3-state Potts model on the ruby lattice, with J₁, J₂, J₃, J₄ and J₅

The infinite ruby lattice has sites (−1,−1), (2,−1), (1,1), (3,1), (−1,2), (1,3), repeated with periods (5,0) and (0,5), with metric R² = x² + xy + y². Each site has one of 3 colours s, and H = Σ J δ(sᵢ, sⱼ), counting each pair once, with couplings labelled by symmetry class.

class | R² | example | pairs per site
1 | 3 | (2,−1) to (1,1) | 1
2 | 4 | (1,1) to (3,1) | 1
3 | 7 | (4,−1) to (1,1) | 1
4 | 9 | (−2,1) to (1,1) | 1
5 | 12 | (−1,−1) to (1,1) | 1/2

Bound the ground-state energy per site, E₀, for (J₁, J₂, J₃, J₄, J₅) = (3, 1, 3, 1, 3), (−3, 2, 1, 1, 1), (5, 1, 3, 2, 3) and (12, −11, −2, 5, −6).

With spatial averages P = ⟨δ(sᵢ, sⱼ)⟩, the energy per site is E = J₁P₁ + J₂P₂ + J₃P₃ + J₄P₄ + (1/2)J₅P₅. An inequality that holds in every state of a small cluster can be averaged over all the cluster's symmetry images. That makes it a linear constraint on these moments in any configuration, periodic or not. Below, a, b, c, … are the values on a cluster's sites, in order, and brackets give the classes of their pairs. Each step adds a constraint that the last optimum violates, and minimizes E again. The steps were picked from a wider search, with the final certificate known.

For (3, 1, 3, 1, 3), E = 3P₁ + P₂ + 3P₃ + P₄ + (3/2)P₅. Term by term, E ≥ 0 at the moments (P₁, P₂, P₃, P₄, P₅) = (0, 0, 0, 0, 0).
On the rectangle a (2,−1), b (4,−1), c (1,1), d (3,1) [ac, bd in class 1; ab, cd in 2; ad, bc in 3], unit weights give ⟨Σ N²⟩ = 4 + 4P₁ + 4P₂ + 4P₃ ≥ 4+1+1, or L₁ = −1 + 2P₁ + 2P₂ + 2P₃ ≥ 0. Here N is the total weight of the sites of one colour, and 3 integers with a given sum have the least Σ N² when as equal as possible. It was −1 at the last optimum; now linear programming gives E ≥ 1/2 at (0, 1/2, 0, 0, 0).
On the 4-site cluster a (2,−1), b (−2,1), c (1,1), d (−1,2) [ac, bd, cd in 1; ad, bc in 4; ab in 5], unit weights give ⟨Σ N²⟩ = 4 + 6P₁ + 4P₄ + 2P₅ ≥ 4+1+1, or L₂ = −1 + 3P₁ + 2P₄ + P₅ ≥ 0. It was −1; now E ≥ 1 at (0, 1/2, 0, 1/2, 0).
On a (1,−2), b (2,−1), c (−2,1), d (1,1), e (−1,2), with [ab] for δ(a, b), add these lines, whose means follow the arrows:
  2([ab] + [bd] + [ce] + [de]) → 8P₁
  2[be] + [ac] + [ad] + [cd] → 5P₄
  2([ae] + [bc]) → 4P₅
Over 3⁵ states the least sum is 3, so L₃ = −3 + 8P₁ + 5P₄ + 4P₅ ≥ 0. It was −1/2; now E ≥ 11/10 at (0, 1/2, 0, 3/5, 0).
On the regular hexagon a (1,−2), b (−1,−1), c (2,−1), d (−2,1), e (1,1), f (−1,2), add:
  2([ab] + [ac] + [bd] + [ce] + [df] + [ef]) → 12P₁
  [ad] + [ae] + [bc] + [bf] + [cf] + [de] → 6P₄
  2([af] + [be] + [cd]) → 6P₅
Over 3⁶ states the least sum is 4, so L₄ = −2 + 6P₁ + 3P₄ + 3P₅ ≥ 0. It was −1/5; now E ≥ 7/6 at (0, 1/2, 0, 2/3, 0).
The certificate is E − 7/6 = (1/2)L₁ + (1/3)L₄ + 2P₃ + (1/2)P₅, in which no term is negative. From above, a search of periodic cells suggests colour 1 at (1,1), (1,3); colour 2 at (−1,−1), (2,−1); otherwise colour 3, with periods (5,0), (0,5) (6-site cell). Per cell 1 of 6, 2 of 6, 0 of 6, 2 of 6 and 0 of 3 pairs are alike, and the moments are (1/6, 1/3, 0, 1/3, 0), so E₀ = 7/6.
Relative to the ordering energy (a uniformly random configuration’s energy minus this one’s), 19/6 − 7/6 = 2, the gap went 58%, 33%, 8.3%, 3.3%, 0, and dropping one constraint reopens it to 25% (L₁) or 3.3% (L₄).

For (−3, 2, 1, 1, 1), E = −3P₁ + 2P₂ + P₃ + P₄ + (1/2)P₅. With L₁ to L₄, E ≥ −3 at (1, 0, 0, 0, 0).
On (−2,1), (1,1), (−1,2) [ac, bc in 1; ab in 4], weights 1, 1, −1 give ⟨Σ N²⟩ = 3 − 4P₁ + 2P₄ ≥ 1, or L₅ = 1 − 2P₁ + P₄ ≥ 0. It was −1; now E ≥ −2 at (1, 0, 0, 1, 0).
On (2,−1), (−2,1), (1,1) [ac in 1; bc in 4; ab in 5], weights 1, 1, −1 give ⟨Σ N²⟩ = 3 − 2P₁ − 2P₄ + 2P₅ ≥ 1, or L₆ = 1 − P₁ − P₄ + P₅ ≥ 0. It was −1; now E ≥ −5/3 at (2/3, 0, 0, 1/3, 0).
The certificate is E + 5/3 = (4/3)L₅ + (1/3)L₆ + 2P₂ + P₃ + (1/6)P₅. Take colour 1 at (−1,−11), (3,−9), (−1,−8), (1,−2), (2,−1), (1,1), (2,4), (1,6), (−1,7), (1,13), (−1,14), (3,16); colour 2 at (1,−12), (2,−11), (1,−9), (2,−6), (1,−4), (−1,−3), (1,3), (−1,4), (3,6), (−1,9), (3,11), (−1,12); otherwise colour 3, with periods (5,0), (−15,30) (36-site cell). Per cell 24 of 36, 0 of 36, 0 of 36, 12 of 36 and 0 of 18 pairs are alike, which matches the optimum, so E₀ = −5/3.
Relative to the ordering energy, 1/2 + 5/3 = 13/6, the gap went 62%, 15%, 0, and dropping one constraint reopens it to 62% (L₅) or 15% (L₆). For general couplings the multipliers are (J₄ − J₁)/3 on L₅, (−J₁ − 2J₄)/3 on L₆, J₂ on P₂, J₃ on P₃ and (2J₁ + 4J₄ + 3J₅)/6 on P₅. Varying J₅ alone, the proof holds for J₅ ≥ 2/3. Below 2/3 the structure is beaten by colour 1 where x − y ≡ 0 mod 3; colour 2 for 1; otherwise colour 3 (18-site cell), with moments (1, 0, 0, 1, 1).

For (5, 1, 3, 2, 3), E = 5P₁ + P₂ + 3P₃ + 2P₄ + (3/2)P₅. With L₁ to L₆, E ≥ 5/3 at (0, 1/2, 0, 1/3, 1/3).
The certificate is E − 5/3 = (1/2)L₁ + (1/6)L₂ + (1/3)L₃ + (5/6)P₁ + 2P₃. Take colour 1 at (6,−7), (−1,−6), (2,−6), (9,−6), (4,−3), (−9,−2), (−4,−2), (11,−2), (−1,−1), (7,−1), (−7,1), (1,1), (3,1), (11,1), (13,1), (−9,3), (1,3), (11,3), (−6,4), (−3,4), (4,4), (7,4), (11,6), (13,6), (−1,7), (−8,9), (−6,9), (2,9), (−4,11); colour 2 at (1,−7), (4,−6), (7,−6), (13,−4), (−1,−3), (9,−3), (−11,−1), (−3,−1), (2,−1), (4,−1), (9,−1), (−9,1), (−6,2), (−1,2), (4,2), (9,2), (12,4), (−9,6), (−7,6), (−4,6), (−2,6), (1,6), (3,6), (6,6), (8,6), (−9,8), (−4,8), (1,8), (−2,11), (1,11); otherwise colour 3, with periods (20,−15), (5,15) (90-site cell). Per cell 0 of 90, 46 of 90, 0 of 90, 34 of 90 and 13 of 45 pairs are alike, and the moments are (0, 23/45, 0, 17/45, 13/45), so 5/3 ≤ E₀ ≤ 17/10. The gap, (1/2)·(1/45) + (1/6)·(2/45) + (1/3)·(2/45) = 1/30, comes from L₁ = 1/45, L₂ = 2/45 and L₃ = 2/45. The search did not close it.
Relative to the ordering energy, 25/6 − 17/10 = 37/15, the gap is 1.4%, and dropping one constraint widens it to 22% (L₁) or 3.0% (L₂). Dropping just L₃ costs nothing. The simpler choice of colour 1 at (1,−4), (3,−4), (1,−2), (−3,−1), (7,−1), (−9,1), (1,1), (3,1), (−6,2), (9,2), (1,3), (−3,4), (4,4), (−1,7); colour 2 at (4,−6), (−1,−3), (6,−2), (−8,−1), (−6,−1), (2,−1), (−4,1), (−2,1), (6,1), (8,1), (−4,3), (6,3), (−1,4), (2,4); otherwise colour 3, with periods (15,−5), (5,10) (42-site cell) has moments (0, 1/2, 0, 2/7, 3/7), so the certificate's nonzero term is L₃ = 1/7, and it lies (1/3)·(1/7) = 1/21 above the lower bound.

For (12, −11, −2, 5, −6), E = 12P₁ − 11P₂ − 2P₃ + 5P₄ − 3P₅. With L₁ to L₆, E ≥ −16 at (0, 1, 1, 0, 1).
On (2,−1), (1,1), (3,1) [ab in 1; bc in 2; ac in 3], weights 1, 1, −1 give ⟨Σ N²⟩ = 3 + 2P₁ − 2P₂ − 2P₃ ≥ 1, or L₇ = 1 + P₁ − P₂ − P₃ ≥ 0. It was −1; now E ≥ −14 at (0, 1, 0, 0, 1).
On (1,1), (4,2), (1,3) [ac in 2; bc in 3; ab in a further class 6, with R² = 13], weights −1, 1, 1 give ⟨Σ N²⟩ = 3 − 2P₂ + 2P₃ − 2P₆ ≥ 1, or 1 − P₂ + P₃ − P₆ ≥ 0. On (1,−2), (1,1), (3,1) [bc in 2; ab in 4; ac in a further class 7, with R² = 19], weights 1, 1, −1 give ⟨Σ N²⟩ = 3 − 2P₂ + 2P₄ − 2P₇ ≥ 1, or 1 − P₂ + P₄ − P₇ ≥ 0. On a (4,−1), b (1,1), c (−1,2), d (2,4) [bc in 1; ab in 3; bd in 6; ac, ad, cd in 7], unit weights give ⟨Σ N²⟩ = 4 + 2P₁ + 2P₃ + 2P₆ + 6P₇ ≥ 4+1+1, or −1 + P₁ + P₃ + P₆ + 3P₇ ≥ 0. Adding these three with weights 1, 3 and 1 cancels P₆ and P₇ and leaves L₈ = 3 + P₁ − 4P₂ + 2P₃ + 3P₄ ≥ 0. It was −1; now E ≥ −25/2 at (0, 5/6, 1/6, 0, 1).
On (2,−1), (−2,1), (1,3) [ab in 5; ac in 6; bc in 7], weights 1, −1, 1 give ⟨Σ N²⟩ = 3 − 2P₅ + 2P₆ − 2P₇ ≥ 1, or 1 − P₅ + P₆ − P₇ ≥ 0. On a (4,−1), b (1,1), c (−1,2), d (2,4) [bc in 1; ab in 3; bd in 6; ac, ad, cd in 7], unit weights give ⟨Σ N²⟩ = 4 + 2P₁ + 2P₃ + 2P₆ + 6P₇ ≥ 4+1+1, or −1 + P₁ + P₃ + P₆ + 3P₇ ≥ 0. On a (2,−1), b (4,−1), c (1,1), d (3,1), e (−1,2), f (4,2), g (2,4) [ac, bd, ce, df in 1; ab, cd, fg in 2; ad, bc, dg in 3; ae, bf in 4; cf, cg, de in 6; af, be, bg, eg in 7; ag, ef in a further class 8′, with R² = 25], weights 1, −1, 1, −1, 1, −1, 1 give ⟨Σ N²⟩ = 7 + 8P₁ − 6P₂ − 6P₃ + 4P₄ − 2P₆ − 4P₇ ≥ 1, or 3 + 4P₁ − 3P₂ − 3P₃ + 2P₄ − P₆ − 2P₇ ≥ 0. Adding these three with weights 1, 3 and 4 cancels P₆ and P₇ and leaves L₉ = 10 + 19P₁ − 12P₂ − 9P₃ + 8P₄ − P₅ ≥ 0. It was −5/2; now E ≥ −97/8 at (0, 1, 0, 3/8, 1).
On the sites of L₆, weights 1, −1, 1 give ⟨Σ N²⟩ = 3 + 2P₁ − 2P₄ − 2P₅ ≥ 1, or L₁₀ = 1 + P₁ − P₄ − P₅ ≥ 0. It was −3/8; now E ≥ −23/2 at (1/6, 1, 1/6, 1/6, 1).
The certificate is E + 23/2 = L₇ + (13/10)L₈ + (2/5)L₉ + (21/10)L₁₀ + (1/2)(1 − P₅). Take colour 1 at (−1,−3), (−3,−1), (−1,−1), (1,1), (3,1), (1,3); colour 2 at (4,−3), (2,−1), (4,−1), (−2,1), (6,1), (6,3); otherwise colour 3, with periods (10,0), (0,10) (24-site cell). Per cell 4 of 24, 24 of 24, 4 of 24, 4 of 24 and 12 of 12 pairs are alike, which matches the optimum, so E₀ = −23/2.
Relative to the ordering energy, 1/3 + 23/2 = 71/6, the gap went 38%, 21%, 8.5%, 5.3%, 0, and dropping one constraint reopens it to 5.2% (L₈), 8.5% (L₉) or 5.3% (L₁₀). Dropping just L₇ costs nothing. As P₁ = 1/6 − (2/3)L₇ − (1/30)L₈ + (1/15)L₉ + (13/30)L₁₀ − (1/2)(1 − P₅), any configuration within ε of E₀ has 1/6 − ε ≤ P₁ ≤ 1/6 + (13/63)ε.

The searches whose results were kept took 0.8 s.